Delsarte–Yudin bounds for 75 particles on the sphere S⁴ with the long-range repulsion −√r

N = 75 classical particles lie on the unit sphere in ℝ⁵, and r is the chord between two. The energy E sums −√r over all 2775 pairs, and E₀ is its minimum.

Bounds are rounded outwards (lower ones down, upper ones up). Gaps come from the printed bounds, and shares of the gap are rounded so that they add up.

With t = x·y = 1 − r²/2, a pair has f(t) = −(2 − 2t)^(1/4). The zonal polynomials of S⁴ are P₁ = t, P₂ = (5t² − 1)/4, P₃ = (7t³ − 3t)/4, P₄ = (21t⁴ − 14t² + 1)/8, P₅ = (33t⁵ − 30t³ + 5t)/8, P₆ = (429t⁶ − 495t⁴ + 135t² − 5)/64, P₇ = (715t⁷ − 1001t⁵ + 385t³ − 35t)/64, … By the addition theorem, each structure factor S_k = 1 + (2/75) Σ_pairs P_k(t) is a sum of squares. For h = Σ c_k P_k,
E = 2812.5 c₀ − 37.5 h(1) + Σ_pairs (f − h) + 37.5 Σ_(k≥1) c_k S_k,
so E₀ ≥ 2812.5 c₀ − 37.5 h(1) if h ≤ f and c₁, c₂, … ≥ 0.

Where should h touch f? The uniform moments are ⟨t^j⟩ = 0, 1/5, 0, 3/35, 0, 1/21, 0, 1/33, … If S₁ to S_m vanished, a particle's 74 partners would have Σ t^j = 75⟨t^j⟩ − 1 = −1, 14, −1, 38/7, −1, 18/7, −1, 14/11, … up to j = m. Rule m, the Gauss or Radau quadrature for these sums, puts w partners at each root t of a polynomial. As f's derivatives are nonnegative, its Hermite interpolant there is an h ≤ f. Each has c_k ≥ 0, and proves E₀ ≥ 37.5 Σ w f. The last column is the rule's own 1 + Σ w P_(m+1)(t), which no real configuration can make negative. All entries are calculated from the unrounded t and w.
m | polynomial | t (w) | f(t) | lower bound | S_(m+1)
1 | 74t + 1 | −0.014 (74) | −1.193 | −3311.2 | −17
2 | (t + 1)(73t − 13) | −1 (12.03), 0.178 (61.97) | −1.414, −1.132 | −3269.4 | −19
3 | 69t² + 4t − 13 | −0.464 (35.68), 0.406 (38.32) | −1.308, −1.044 | −3250.51 | −7.2
4 | (t + 1)(91t² − 18t − 13) | −1 (3.44), −0.292 (41.09), 0.490 (29.47) | −1.414, −1.268, −1.005 | −3246.80 | −7.0
5 | 77t³ + 14t² − 29t − 2 | −0.680 (15.31), −0.068 (37.56), 0.565 (21.13) | −1.354, −1.209, −0.9655 | −3244.986 | −2.5
6 | (t + 1)(189t³ − 7t² − 63t + 1) | −1 (1.14), −0.567 (19.98), 0.016 (34.31), 0.588 (18.57) | −1.414, −1.331, −1.184, −0.9526 | −3244.669 | −0.68
7 | 105t⁴ + 84t³ − 42t² − 28t + 1 | −0.903 (2.54), −0.523 (20.23), 0.034 (33.07), 0.592 (18.16) | −1.397, −1.321, −1.179, −0.9506 | −3244.638 | 4.5
At m = 8, the rule has a root outside (−1, 1). Rule 7 has S₉ = 2.9, S₁₀ = −2.2, S₁₁ = 0.43, S₁₂ = 1.6, S₁₃ = 1.0.

For an explicit h of degree 7, round the nodes to −0.9, −0.9, −0.5, −0.5, 0, 0, 0.6, 0.6 (doubled where h is tangent). Calculated unrounded and shown to 7 decimals, f's divided differences are
order 0: −1.3961944, −1.3961944, −1.316074, −1.316074, −1.1892071, −1.1892071, −0.9457416, −0.9457416
order 1: 0.1837098, 0.200301, 0.2193457, 0.2537338, 0.2973018, 0.4057758, 0.5910885
order 2: 0.0414781, 0.0476116, 0.0687763, 0.087136, 0.1807901, 0.3088544
order 3: 0.0153338, 0.0235163, 0.0367194, 0.0851401, 0.2134405
order 4: 0.0090916, 0.0146702, 0.0440188, 0.1166367
order 5: 0.0061984, 0.0195658, 0.0660163
order 6: 0.0089116, 0.030967
order 7: 0.0147036
h = −1.3961944 + 0.1837098(t + 0.9) + 0.0414781(t + 0.9)² + 0.0153338(t + 0.9)²(t + 0.5) + 0.0090916(t + 0.9)²(t + 0.5)² + 0.0061984(t + 0.9)²(t + 0.5)²t + 0.0089116(t + 0.9)²(t + 0.5)²t² + 0.0147036(t + 0.9)²(t + 0.5)²t²(t − 0.6)
= −1.1892071 + 0.2973018t + 0.110576t² + 0.0616079t³ + 0.0452294t⁴ + 0.0485011t⁵ + 0.0412595t⁶ + 0.0147036t⁷
= −1.1612504 + 0.3374809 P₁ + 0.1275866 P₂ + 0.0665692 P₃ + 0.0353663 P₄ + 0.0167482 P₅ + 0.0061553 P₆ + 0.0013161 P₇.
Here f − h = (t + 0.9)²(t + 0.5)²t²(t − 0.6)² f⁽⁸⁾(ξ)/40320 ≥ 0, h(1) = −0.5700278 and E₀ ≥ −3244.65.

Rule 7 violates S₁₀ ≥ 0. Linear programs go further, with h ≤ f proved in interval arithmetic.
degree | k > 7 held at S_k ≈ 0 | nearest shells t (w) with w ≥ 0.01, uncertified | lower bound | next S_k ≤ −0.002 (k ≤ 24) | seconds
10 | 10 | −0.455 (15.89), 0.043 (32.06), 0.593 (18.04) | −3244.633 | S₁₁ = −1.7 | 0.04
11 | 10, 11 | −0.211 (11.03), 0.071 (27.05), 0.594 (17.82) | −3244.627 | – | 0.05

The best of 814 numerical descents has, numerically, 7 kinds of site, with t from −1 to 0.675. Its verified energy gives −3244.627 ≤ E₀ ≤ −3244.513. Random positions average −3220.06, so the correlation energy (the amount that the upper bound saves) is 24.45. Relative to the correlation energy, the gap is 273% at degree 1, 102% at 2, 25% at 3, 9.4% at 4, 1.9% at 5, 0.64% at 6, 0.51% at 7, 0.49% at 10 and 0.47% at 11.

Of the remaining gap of 0.114, Σ (f − h) supplies 27.6% (all shares are uncertified, and from unrounded values). Here the trial's pairs are assigned to the relaxed optimum's nearest shell in t:
r | partners, relaxed | partners, trial | share of gap
0.901 | 17.8 | 17.95 | 20.1%
1.363 | 27.0 | 28.8 | 5.6%
1.556 | 11.0 | 9.39 | 0.3%
1.784 | 16.9 | 16.59 | 0.8%
1.988 | 1.23 | 1.28 | 0.8%
The S_k supply 72.4%. Forbidding P_k at degree 11 adds the last column to the relative gap. A 0 means zero within the solvers' tolerance.
k | c_k | relaxed S_k | trial S_k | share of gap | loss
1 | 0.337 | 0 | 0 | 0% | 1800%
2 | 0.128 | 0 | 1.0×10⁻⁵ | under 0.1% | 229%
3 | 0.0665 | 0 | 7.4×10⁻⁵ | 0.2% | 78%
4 | 0.0353 | 0 | 0.018 | 20.8% | 21%
5 | 0.0168 | 0 | 0.0049 | 2.7% | 7.4%
6 | 0.00632 | 0 | 0.13 | 27.0% | 1.1%
7 | 0.00136 | 0 | 0.34 | 15.3% | 0.054%
8 | 0 | 5.1 | 4.5 | 0% | 0
9 | 0 | 0.91 | 0.36 | 0% | 0
10 | 0.000239 | 0 | 0.68 | 5.4% | 0.048%
11 | 0.000207 | 0 | 0.15 | 1.0% | 0.028%

No slack term can exceed the gap, so a ground state has every r ≥ 0.24 (by interval bounds on the last f − h; the trial's least is 0.806) and S₁ ≤ 0.114/(37.5c₁) ≤ 0.0091, or |Σx| ≤ 0.83.